Frustration among 13 commuting Pauli strings on six qubits

Each site has a spin ½ with Pauli matrices X, Y, Z, and a string is a product of these. Using the relations among its commuting terms, find the lowest eigenvalue E₀ of
  (a) H = −5Y₁Z₂ − 3Z₃Z₄ − 3Z₃Z₅ + 4Z₃X₆ + 4Z₄Z₅ + 3Z₄X₆ − 5Z₅X₆ − 2X₁Y₂Z₃ − 2X₁Y₂Z₄ + 4Z₁X₂Z₅ − 4X₁Y₂Z₅ + 2X₁Y₂X₆ − 3Y₁Z₂Z₃Z₅
  (b) H = −2Z₁X₂ + 2Z₃X₄ − 2Z₃Z₅ + Z₃Z₆ − X₄Z₅ + 2X₄Z₆ + 2Z₅Z₆ − Y₁Y₂Z₃ + X₁Z₂Z₃ − 2Y₁Y₂X₄ − 2X₁Z₂Z₅ − 2Y₁Y₂Z₆ − Z₁X₂Z₅Z₆
  (c) H = Y₁Z₂ + 2Z₃Y₄ + Z₃X₅ − Z₃X₆ + Y₄X₅ + 2Y₄X₆ − X₅X₆ − 2Z₁X₂Z₃ − X₁Y₂Z₃ − X₁Y₂Y₄ − 3X₁Y₂X₅ − 3X₁Y₂X₆ + 3Z₁X₂X₆

(a) Give each string the sign that H favours: g₁ = Y₁Z₂, g₂ = Z₃Z₄, g₃ = Z₃Z₅, g₄ = −Z₃X₆, g₅ = −Z₄Z₅, g₆ = −Z₄X₆, g₇ = Z₅X₆, g₈ = X₁Y₂Z₃, g₉ = X₁Y₂Z₄, g₁₀ = −Z₁X₂Z₅, g₁₁ = X₁Y₂Z₅, g₁₂ = −X₁Y₂X₆, g₁₃ = Y₁Z₂Z₃Z₅. With the projectors uₖ = (1 − gₖ)/2,
  H = −44 + 10u₁ + 6u₂ + 6u₃ + 8u₄ + 8u₅ + 6u₆ + 10u₇ + 4u₈ + 4u₉ + 8u₁₀ + 8u₁₁ + 4u₁₂ + 6u₁₃.

Where a product is −1, at least one factor is −1. Among the frustrated products are
  g₃g₄g₇ = (−Z₅X₆)(Z₅X₆) = −1, so u₃ + u₄ + u₇ ≥ 1
  g₅g₉g₁₁ = (−X₁Y₂Z₅)(X₁Y₂Z₅) = −1, so u₅ + u₉ + u₁₁ ≥ 1
  g₇g₁₁g₁₂ = (X₁Y₂X₆)(−X₁Y₂X₆) = −1, so u₇ + u₁₁ + u₁₂ ≥ 1
  g₁g₂g₅g₁₃ = (Y₁Z₂Z₃Z₄)(−Z₄Z₅)(Y₁Z₂Z₃Z₅) = (−Y₁Z₂Z₃Z₅)(Y₁Z₂Z₃Z₅) = −1, so u₁ + u₂ + u₅ + u₁₃ ≥ 1
With weights 6, 4, 4 and 4 they add up to 4u₁ + 4u₂ + 6u₃ + 6u₄ + 8u₅ + 10u₇ + 4u₉ + 8u₁₁ + 4u₁₂ + 4u₁₃ ≥ 18. No coefficient exceeds H's, so E₀ ≥ −44 + 18 = −26.

The strings g₁, g₂, g₃, g₄ and g₈ are independent, so some state has g₁ = g₂ = g₃ = g₄ = g₈ = 1. In it
  g₅ = −g₂g₃ = −1
  g₆ = g₂g₄ = 1
  g₇ = −g₃g₄ = −1
  g₉ = g₂g₈ = 1
  g₁₀ = g₁g₃g₈ = 1
  g₁₁ = g₃g₈ = 1
  g₁₂ = g₄g₈ = 1
  g₁₃ = g₁g₃ = 1
It pays for g₅ and g₇, and has energy −44 + 8 + 10 = −26. The bounds meet, so E₀ = −26.

(b) Let g₁ = Z₁X₂, g₂ = −Z₃X₄, g₃ = Z₃Z₅, g₄ = −Z₃Z₆, g₅ = X₄Z₅, g₆ = −X₄Z₆, g₇ = −Z₅Z₆, g₈ = Y₁Y₂Z₃, g₉ = −X₁Z₂Z₃, g₁₀ = Y₁Y₂X₄, g₁₁ = X₁Z₂Z₅, g₁₂ = Y₁Y₂Z₆, g₁₃ = Z₁X₂Z₅Z₆. Then
  H = −21 + 4u₁ + 4u₂ + 4u₃ + 2u₄ + 2u₅ + 4u₆ + 4u₇ + 2u₈ + 2u₉ + 4u₁₀ + 4u₁₁ + 4u₁₂ + 2u₁₃.

Among the frustrated products are
  g₁g₇g₁₃ = (−Z₁X₂Z₅Z₆)(Z₁X₂Z₅Z₆) = −1, so u₁ + u₇ + u₁₃ ≥ 1
  g₂g₃g₅ = (−X₄Z₅)(X₄Z₅) = −1, so u₂ + u₃ + u₅ ≥ 1
  g₂g₄g₆ = (X₄Z₆)(−X₄Z₆) = −1, so u₂ + u₄ + u₆ ≥ 1
  g₂g₈g₁₀ = (−Y₁Y₂X₄)(Y₁Y₂X₄) = −1, so u₂ + u₈ + u₁₀ ≥ 1
  g₃g₉g₁₁ = (−X₁Z₂Z₅)(X₁Z₂Z₅) = −1, so u₃ + u₉ + u₁₁ ≥ 1
  g₄g₈g₁₂ = (−Y₁Y₂Z₆)(Y₁Y₂Z₆) = −1, so u₄ + u₈ + u₁₂ ≥ 1
  g₆g₁₀g₁₂ = (−Y₁Y₂Z₆)(Y₁Y₂Z₆) = −1, so u₆ + u₁₀ + u₁₂ ≥ 1
With weights 2, 2, 1, 1, 2, 1 and 3 they add up to 2u₁ + 4u₂ + 4u₃ + 2u₄ + 2u₅ + 4u₆ + 2u₇ + 2u₈ + 2u₉ + 4u₁₀ + 2u₁₁ + 4u₁₂ + 2u₁₃ ≥ 12, so E₀ ≥ −21 + 12 = −9.

The strings g₁, g₂, g₃, g₄ and g₈ are independent, so some state has g₁ = g₃ = g₄ = g₈ = 1, g₂ = −1. In it
  g₅ = −g₂g₃ = 1
  g₆ = −g₂g₄ = 1
  g₇ = g₃g₄ = 1
  g₉ = −g₁g₈ = −1
  g₁₀ = −g₂g₈ = 1
  g₁₁ = g₁g₃g₈ = 1
  g₁₂ = −g₄g₈ = −1
  g₁₃ = −g₁g₃g₄ = −1
It pays for g₂, g₉, g₁₂ and g₁₃, and has energy −21 + 4 + 2 + 4 + 2 = −9. The bounds meet, so E₀ = −9.

(c) Let g₁ = −Y₁Z₂, g₂ = −Z₃Y₄, g₃ = −Z₃X₅, g₄ = Z₃X₆, g₅ = −Y₄X₅, g₆ = −Y₄X₆, g₇ = X₅X₆, g₈ = Z₁X₂Z₃, g₉ = X₁Y₂Z₃, g₁₀ = X₁Y₂Y₄, g₁₁ = X₁Y₂X₅, g₁₂ = X₁Y₂X₆, g₁₃ = −Z₁X₂X₆. Then
  H = −22 + 2u₁ + 4u₂ + 2u₃ + 2u₄ + 2u₅ + 4u₆ + 2u₇ + 4u₈ + 2u₉ + 2u₁₀ + 6u₁₁ + 6u₁₂ + 6u₁₃.

Among the frustrated products are
  g₁g₁₂g₁₃ = (Z₁X₂X₆)(−Z₁X₂X₆) = −1, so u₁ + u₁₂ + u₁₃ ≥ 1
  g₂g₃g₅ = (Y₄X₅)(−Y₄X₅) = −1, so u₂ + u₃ + u₅ ≥ 1
  g₄g₈g₁₃ = (Z₁X₂X₆)(−Z₁X₂X₆) = −1, so u₄ + u₈ + u₁₃ ≥ 1
  g₆g₁₀g₁₂ = (−X₁Y₂X₆)(X₁Y₂X₆) = −1, so u₆ + u₁₀ + u₁₂ ≥ 1
  g₈g₉g₁₂g₁₃ = (−Y₁Z₂)(X₁Y₂X₆)(−Z₁X₂X₆) = (Z₁X₂X₆)(−Z₁X₂X₆) = −1, so u₈ + u₉ + u₁₂ + u₁₃ ≥ 1
With weights 2, 2, 2, 2 and 2 they add up to 2u₁ + 2u₂ + 2u₃ + 2u₄ + 2u₅ + 2u₆ + 4u₈ + 2u₉ + 2u₁₀ + 6u₁₂ + 6u₁₃ ≥ 10, so E₀ ≥ −22 + 10 = −12.

The strings g₁, g₂, g₃, g₄ and g₈ are independent, so some state has g₁ = g₂ = g₄ = g₈ = 1, g₃ = −1. In it
  g₅ = −g₂g₃ = 1
  g₆ = g₂g₄ = 1
  g₇ = −g₃g₄ = 1
  g₉ = g₁g₈ = 1
  g₁₀ = −g₁g₂g₈ = −1
  g₁₁ = −g₁g₃g₈ = 1
  g₁₂ = g₁g₄g₈ = 1
  g₁₃ = −g₄g₈ = −1
It pays for g₃, g₁₀ and g₁₃, and has energy −22 + 2 + 2 + 6 = −12. The bounds meet, so E₀ = −12.